Casimir inequalities for a spin-(½, 3/2, 2, ½, ½) Heisenberg branched chain with five sites and two pendant spins per cell

Each cell n ∈ ℤ has spins aₙ, bₙ, cₙ, dₙ and fₙ of lengths ½, 3/2, 2, ½ and ½ (ħ = 1), and

H = Σₙ [aₙ·bₙ + bₙ·cₙ + bₙ·fₙ + fₙ·bₙ₊₁ + cₙ·dₙ].

Bound the ground-state energy per cell, e, in exact rationals by adding angular momenta.

Bounds and percentage ranges are rounded outwards (lower ends down, upper ends up), but a fraction's decimal after ≈ is rounded to the nearest. The gap and percentages come from the printed bounds.

Averaged over n, let x = ⟨aₙ·bₙ⟩, y = ⟨bₙ·cₙ⟩, z = ⟨bₙ·fₙ + fₙ·bₙ₊₁⟩/2 and u = ⟨cₙ·dₙ⟩, so that e = x + y + 2z + u. A block here is two groups of spins, with one coupling inside each and one between them. The pairs in a group of total length A add up to [A(A + 1) − Σs(s + 1)]/2, and groups of lengths A ≥ B have a scalar product in [−B(A + 1), AB]. A block's lowest level, averaged over its images under the lattice's symmetries, is a linear inequality on the means, and a linear program combines these.

Single bonds give x ≥ −5/4, y ≥ −9/2, z ≥ −5/4 and u ≥ −3/2, so e ≥ −5/4 − 9/2 − 5/2 − 3/2 = −39/4 = −9.75.

Blocks of three spins:
- b₁·(a₁ + c₁) ≥ −3/2×(5/2 + 1), so x + y ≥ −21/4 (the last optimum had −23/4).
- f₁·(b₁ + b₂) ≥ −½×(3 + 1), so z ≥ −1 (was −5/4).
Then e = (x + y) + 2z + u ≥ −21/4 − 2 − 3/2 = −35/4 = −8.75. An optimal point is x = −1, y = −17/4, z = −1, u = −3/2.

Blocks of four spins:
- b₂·(f₁ + a₂ + c₂) ≥ −3/2×(3 + 1), so x + y + z ≥ −6 (was −25/4).
Then e = (x + y + z) + z + u ≥ −6 − 1 − 3/2 = −17/2 = −8.5. An optimal point is x = −1, y = −4, z = −1, u = −3/2.

Blocks of five spins:
- b₂·(f₁ + a₂ + c₂ + f₂) ≥ −3/2×(7/2 + 1), so x + y + 2z ≥ −27/4 (was −7).
Then e = (x + y + 2z) + u ≥ −27/4 − 3/2 = −33/4 = −8.25. An optimal point is x = −3/4, y = −9/2, z = −3/4, u = −3/2. Such blocks of six gain nothing in x, y, z and u alone.

All two-group blocks of up to six among seven consecutive spins (ordered a₁, b₁, c₁, d₁, f₁, a₂, …), with 23 unknowns, stay at −33/4.

From above, take products of blocks in which two groups at full length are coupled to their least total spin. The projection theorem gives the moments, and a bond between blocks has their product. Periods of 1 and 2 cells were searched.
- Single spins, repeated every cell: point a₁, c₁, f₁ up and b₁, d₁ down. Then x = −3/4, y = −3, z = −3/4 and u = −1, so e ≤ −25/4 = −6.25.
- Pairs, repeated every cell: couple c₁ with d₁ to total spin 3/2, pointing up, so that ⟨c₁·d₁⟩ = −3/2, ⟨cᶻ₁⟩ = 9/5 and ⟨dᶻ₁⟩ = −3/10; point a₁, f₁ up and b₁ down. Then x = −3/4, y = −27/10, z = −3/4 and u = −3/2, so e ≤ −129/20 = −6.45.
- Up to five spins, repeated every cell: couple a₁ + c₁ + f₁ (spin 3) with b₁ + d₁ (spin 2) to total spin 1, pointing up, so that, for example, ⟨b₁·c₁⟩ = −4, ⟨c₁·d₁⟩ = −4/3, ⟨a₁·b₁⟩ = −1, ⟨a₁·d₁⟩ = −1/3, ⟨cᶻ₁⟩ = 4/3, ⟨aᶻ₁⟩ = 1/3, ⟨bᶻ₁⟩ = −3/4 and ⟨dᶻ₁⟩ = −1/4. Then x = −1, y = −4, z = (−1/4 − 1)/2 = −5/8 and u = −4/3, so e ≤ −91/12 ≈ −7.5833.

Numerically, locally translation-invariant density matrices on 8 spins certify e ≥ −8.092 (2 s for the best cluster tried), and a matrix-product state of bond dimension 32 certifies e ≤ −8.016 (1 s). The gap between the rational bounds −33/4 and −91/12 is 0.667, about 8.3% of |e| ≈ 8.016. By the numerical bounds, the rational lower bound's own error is 23 to 36% of that gap.

The matrix-product state has x = −1.008, y = −3.880, z = −0.829 and u = −1.470 (uncertified). Its excess over −33/4, which includes its own error, is the sum of each inequality's slack times its multiplier:

inequality | slack | multiplier | product
x + y + 2z ≥ −27/4 | 0.204 | 1 | 0.204
u ≥ −3/2 | 0.030 | 1 | 0.030

These products, from the rounded means, add up to 0.234.